Zero-range trimers of two identical ¹⁶⁸Er bosons and one ⁶Li atom

Two identical ¹⁶⁸Er bosons and one ⁶Li atom are at rest in the continuum, with orbital angular momentum L = 0. Units are such that ħ²/2m = 1/28 and 1. The ¹⁶⁸Er–⁶Li pairs alone have zero-range s-wave forces, which act only while the third particle's wave number q is below Λ = 1. The scattering length is a = −50, −100, −1000, ∞, 5000, 300 or 10. Enclose the trimers' energies E = −B.

Bounds and ranges are rounded outwards (lower ends down, upper ends up), with λ rounded up. Percentage excesses and successive ratios come from the printed bounds.

Counting levels. Below the dimer threshold, the number of levels under −B equals the number of eigenvalues above 1 of the Skorniakov–Ter-Martirosian kernel K(q, q′) on 0 < q < Λ (Birman–Schwinger). With k = ħ²/2m, a pair ij and its spectator l have kinetic energy κp² + νq², where κ = kᵢ + kⱼ and ν = kₗ + kᵢkⱼ/κ, and d(q) is the pair's inverse scattering amplitude. Passing a particle k from a pair κ to a pair κ′ contributes w/(π sin φ) times the Legendre function Q₀(z) = artanh(1/z), where sin φ = k/√(κκ′) and w counts the exchanges:
¹⁶⁸Er–⁶Li has κ = 29/28 and ν ≈ 0.07020, so d(q) = √(0.06778q² + (28/29)B) − 1/a;
w = 1 and sin φ ≈ 0.9655 give K ≈ 0.3297 Q₀[((29/28)q² + (29/28)q′² + B)/(2qq′)]/√(d(q) d(q′)).
These decimals are rounded, and everything is calculated from the unrounded κ, ν and sin φ.

Scale invariance. At B = 1/a = 0 and without the cut-off, K multiplies q^(is − 1/2) by 2w sinh(φs)/[s sin 2φ cosh(πs/2)]. At s = 0 and φ ≈ 1.30742 this becomes 2wφ/sin 2φ, which is at most λ = 5.202. It falls to 1 at s₀ ∈ [2.21248, 2.21249], so when every a is infinite there is an Efimov tower, with energy ratios tending to exp(2π/s₀) ≈ 17.11. Since Q₀ is positive and falls as B grows, Schur's test rules out levels below −B if d(q) ≥ λq√(ν/κ) for all q < Λ. Take a = ∞. The worst q is Λ, so B ≤ κ(λΛ√(ν/κ) + 1/a)² − νΛ² ≤ 1.83.

Sharper tests. A trace of K² or K⁴ below 1 also excludes levels. For two-sided bounds, K is interpolated at n Gauss points on each of about 8 panels (more at shallower depths). Analyticity bounds the error in the Hilbert–Schmidt norm by a δ ∝ 3⁻ⁿ, and no eigenvalue moves by more. For the lowest level:
test | B ≥ | B ≤ | its excess over the best lower bound | time
Schur's test | – | 1.83 | 2842% | <0.01 s
tr K² < 1 | – | 0.064327 | 3.4% | 0.09 s
tr K⁴ < 1 | – | 0.062246 | 0.064% | 0.07 s
n = 7, δ ≈ 0.072 | 0.052 | 0.075 | 21% | 0.1 s
n = 10, δ ≈ 0.0027 | 0.0617 | 0.0627 | 0.79% | 0.1 s
n = 14, δ ≈ 3.3×10⁻⁵ | 0.062200 | 0.062212 | 0.0097% | 0.1 s
n = 19, δ ≈ 1.4×10⁻⁷ | 0.06220597 | 0.06220609 | 0.00019% | 0.1 s
At that level K's largest eigenvalues in size are about 1.000, 0.185, 0.050, 0.016 and 0.005; all but the 1 are slack in the traces. As the depth below threshold shrinks, the three highest eigenvalues rise (uncertified; the trace runs over all, unrounded):
depth | first | second | third | tr K²
6 | 0.0127 | 3.7×10⁻⁵ | 1.6×10⁻⁷ | 0.0001619
0.6 | 0.1870 | 0.00952 | 0.00074 | 0.03508
0.06 | 1.019 | 0.1911 | 0.0525 | 1.078
0.006 | 2.299 | 0.7509 | 0.3159 | 5.981
0.0006 | 3.251 | 1.452 | 0.7286 | 13.49
6×10⁻⁶ | 4.214 | 2.657 | 1.633 | 29.72
6×10⁻⁸ | 4.623 | 3.457 | 2.430 | 46.06

The spectrum, with n = 19 (14 for the last column) and up to five levels. Depths are measured from the threshold.
a | threshold B | depths of the levels | any other is shallower than
−50 | 0 | [0.05444, 0.05445]; [0.001018, 0.001019] | 7×10⁻¹³
−100 | 0 | [0.05826, 0.05827]; [0.001750, 0.001751] | 7×10⁻¹³
−1000 | 0 | [0.06180, 0.06181]; [0.002535, 0.002536]; [0.0001273, 0.0001274]; [3.674×10⁻⁶, 3.675×10⁻⁶] | 7×10⁻¹³
∞ | 0 | [0.062205, 0.062207]; [0.0026297, 0.0026298]; [0.00015101, 0.00015102]; [8.8148×10⁻⁶, 8.8156×10⁻⁶]; [5.1504×10⁻⁷, 5.1510×10⁻⁷] | –
5000 | 4.143×10⁻⁸ | [0.06228, 0.06229]; [0.002648, 0.002649]; [0.0001559, 0.0001560]; [1.001×10⁻⁵, 1.002×10⁻⁵]; [8.029×10⁻⁷, 8.031×10⁻⁷] | –
300 | 1.151×10⁻⁵ | [0.06353, 0.06354]; [0.002944, 0.002945]; [0.0002306, 0.0002307]; [2.720×10⁻⁵, 2.721×10⁻⁵]; [3.767×10⁻⁶, 3.769×10⁻⁶] | –
10 | 0.01036 | [0.09785, 0.09786]; [0.009167, 0.009168]; [0.0008699, 0.0008700] | 1×10⁻⁶
At a = ∞ successive ratios lie in [23.65, 23.66], [17.41, 17.42], [17.12, 17.14] and [17.11, 17.12], against the limit of about 17.11. At a = −50, −100 and −1000 the trimer is Borromean, as no pair binds.